XY network of six spins with a mode that stretches one bond and shortens another

With Pauli matrices X, Y, Z, and no cut-off on the quanta, whose energy is the unit,
H = h + a†a + gV(a + a†), g = 0.6,
h = Z₁ + Z₂ + Z₃ + Z₄ + Z₅ + Z₆ − 0.5(X₁X₂ + Y₁Y₂ + X₂X₃ + Y₂Y₃ + X₂X₅ + Y₂Y₅ + X₂X₆ + Y₂Y₆ + X₃X₄ + Y₃Y₄ + X₅X₆ + Y₅Y₆),
V = X₂X₅ + Y₂Y₅ − X₅X₆ − Y₅Y₆.
Enclose the lowest energy E.

Bounds are rounded outwards (lower ones down, upper ones up). Gaps come from the printed numbers.

h has the lowest level −6.380. With |A|² = A†A, dropping |a + gV|² leaves h − 0.36V² ≥ −7.718, where
V² = 4 − 2(Z₂Z₅ + X₂X₆ + Y₂Y₆ + Z₅Z₆).
The bound ignores the commutators
C = [h, V] = −i(X₁Z₂Y₅ − Y₁Z₂X₅ + Z₂X₃Y₅ − Z₂Y₃X₅ − X₂Y₅Z₆ + Y₂X₅Z₆ − Z₂X₅Y₆ + Z₂Y₅X₆) + 2i(X₂Z₅Y₆ − Y₂Z₅X₆),
D = [V, C] = 2(X₁X₂ + Y₁Y₂ + X₂X₃ + Y₂Y₃) + 4(X₂X₅ + Y₂Y₅ − Z₂Z₅ + X₂X₆ + Y₂Y₆ + X₅X₆ + Y₅Y₆ − Z₅Z₆) + 8Z₂Z₆ − 2(X₁Z₂Z₅X₆ + Y₁Z₂Z₅Y₆ + Z₂X₃Z₅X₆ + Z₂Y₃Z₅Y₆),
C†C = 16 + 2(X₁X₃ + Y₁Y₃ − Z₁Z₅ + X₁X₆ + Y₁Y₆ − Z₂Z₅ − X₂X₆ − Y₂Y₆ − Z₃Z₅ + X₃X₆ + Y₃Y₆ − Z₅Z₆) + 4(X₂X₅ + Y₂Y₅ + X₅X₆ + Y₅Y₆) − 8Z₂Z₆ + 4(X₁X₂X₅X₆ + X₁Y₂X₅Y₆ + Y₁X₂Y₅X₆ + Y₁Y₂Y₅Y₆ + X₂X₃X₅X₆ + X₂Y₃Y₅X₆ + Y₂X₃X₅Y₆ + Y₂Y₃Y₅Y₆) − 2(X₁X₂Z₅Z₆ + Y₁Y₂Z₅Z₆ + X₂X₃Z₅Z₆ + Y₂Y₃Z₅Z₆).

Eigenstates have ⟨[H, Va]⟩ = ⟨(C − V)a − gV²⟩ = 0. Adding cg times this and its adjoint turns the square into |a + g(1 − c)V − gcC|², and leaves h − g²[(1 + c²)V² − c(1 − c)D + c²C†C]. Its lowest level, a lower bound on E for any c, is at least −7.389 at c = 0.05, −7.166 at 0.1, −7.101 at 0.15, −7.341 at 0.2 and −7.708 at 0.25 (near the best of eleven values tried, 30 ms in all). For c = 0.15 the operator is
h − 0.3681V² + 0.0459D − 0.0081C†C = −1.602 + Z₁ + Z₂ + Z₃ + Z₄ + Z₅ + Z₆ − 0.4082(X₁X₂ + Y₁Y₂ + X₂X₃ + Y₂Y₃) − 0.0162(X₁X₃ + Y₁Y₃ − Z₁Z₅ + X₁X₆ + Y₁Y₆ − Z₃Z₅ + X₃X₆ + Y₃Y₆) − 0.3488(X₂X₅ + Y₂Y₅ + X₅X₆ + Y₅Y₆) + 0.5688(Z₂Z₅ + Z₅Z₆) + 0.436(X₂X₆ + Y₂Y₆) + 0.432Z₂Z₆ − 0.5(X₃X₄ + Y₃Y₄) − 0.0324(X₁X₂X₅X₆ + X₁Y₂X₅Y₆ + Y₁X₂Y₅X₆ + Y₁Y₂Y₅Y₆ + X₂X₃X₅X₆ + X₂Y₃Y₅X₆ + Y₂X₃X₅Y₆ + Y₂Y₃Y₅Y₆) + 0.0162(X₁X₂Z₅Z₆ + Y₁Y₂Z₅Z₆ + X₂X₃Z₅Z₆ + Y₂Y₃Z₅Z₆) − 0.0918(X₁Z₂Z₅X₆ + Y₁Z₂Z₅Y₆ + Z₂X₃Z₅X₆ + Z₂Y₃Z₅Y₆).

The adiabatic bound works with the coordinate q = (a + a†)/2 instead. The zero-point energy of an oscillator of frequency κ gives a†a ≥ (1 − κ²)q² − (1 − κ)/2, and what is left can be minimized at each q. The lowest level of h + 1.2qV is concave in q, so it lies above its chords, and its slope is at most 3.48 in size. At q = −2, −1.75, …, 2 it is at least −10.617, −9.831, −9.071, −8.353, −7.706, −7.169, −6.776, −6.522, −6.38, −6.335, −6.434, −6.812, −7.434, −8.161, −8.934, −9.73, −10.541. With κ = 0.1 the worst piece is −4.763 + 2.872q + 0.99q² − 0.45, at q ≈ −1.451, so E ≥ −7.296. A finer grid gives −7.293 at κ = 0.1, and a coherent state at q = −1.5 gives E ≤ −6.820.

Ritz gives −6.576 with 1 quantum, −6.696 with 2, −6.856 with 4 and −6.9415 with 8. From below, E ≥ x if every 64×64 pivot Fₙ = h + n − x − (n + 1)g²VFₙ₊₁⁻¹V is positive, where a completed square shows Fₙ ≥ n/2 for large n. With that and Ritz at 25 quanta, E is in [−6.9440367, −6.9440366] (0.2 s). Relative to the shift from h's level (≈ 0.564) the gaps are 137% (square), 28% (commutator) and 62% (adiabatic).

uncertified means | h | V² | D | C†C
lowest level at c = 0 | −5.64 | 5.77 | 21.08 | 25.15
at c = 0.15 | −4.91 | 6.05 | 4.45 | 20.83
Ritz state, with ⟨a†a⟩ ≈ 1.6 | −5.09 | 5.96 | 9.98 | 21.88

As g varies, with the lower bounds on the left:
g | square | commutator (c) | adiabatic (κ) | E | coherent state
0.15 | −6.422 | −6.399 (0.15) | −6.441 (0.93) | [−6.392, −6.391] | −6.382
0.3 | −6.575 | −6.465 (0.2) | −6.533 (0.8) | [−6.431, −6.430] | −6.390
0.45 | −6.942 | −6.619 (0.2) | −6.696 (0.5) | [−6.532, −6.531] | −6.414
0.6 | −7.718 | −7.101 (0.15) | −7.293 (0.1) | [−6.945, −6.944] | −6.820
0.9 | −10.833 | −10.241 (0.05) | −10.621 (0.05) | [−10.139, −10.138] | −10.129
1.2 | −15.709 | −15.203 (0.02) | −15.598 (0) | [−15.100, −15.099] | −15.097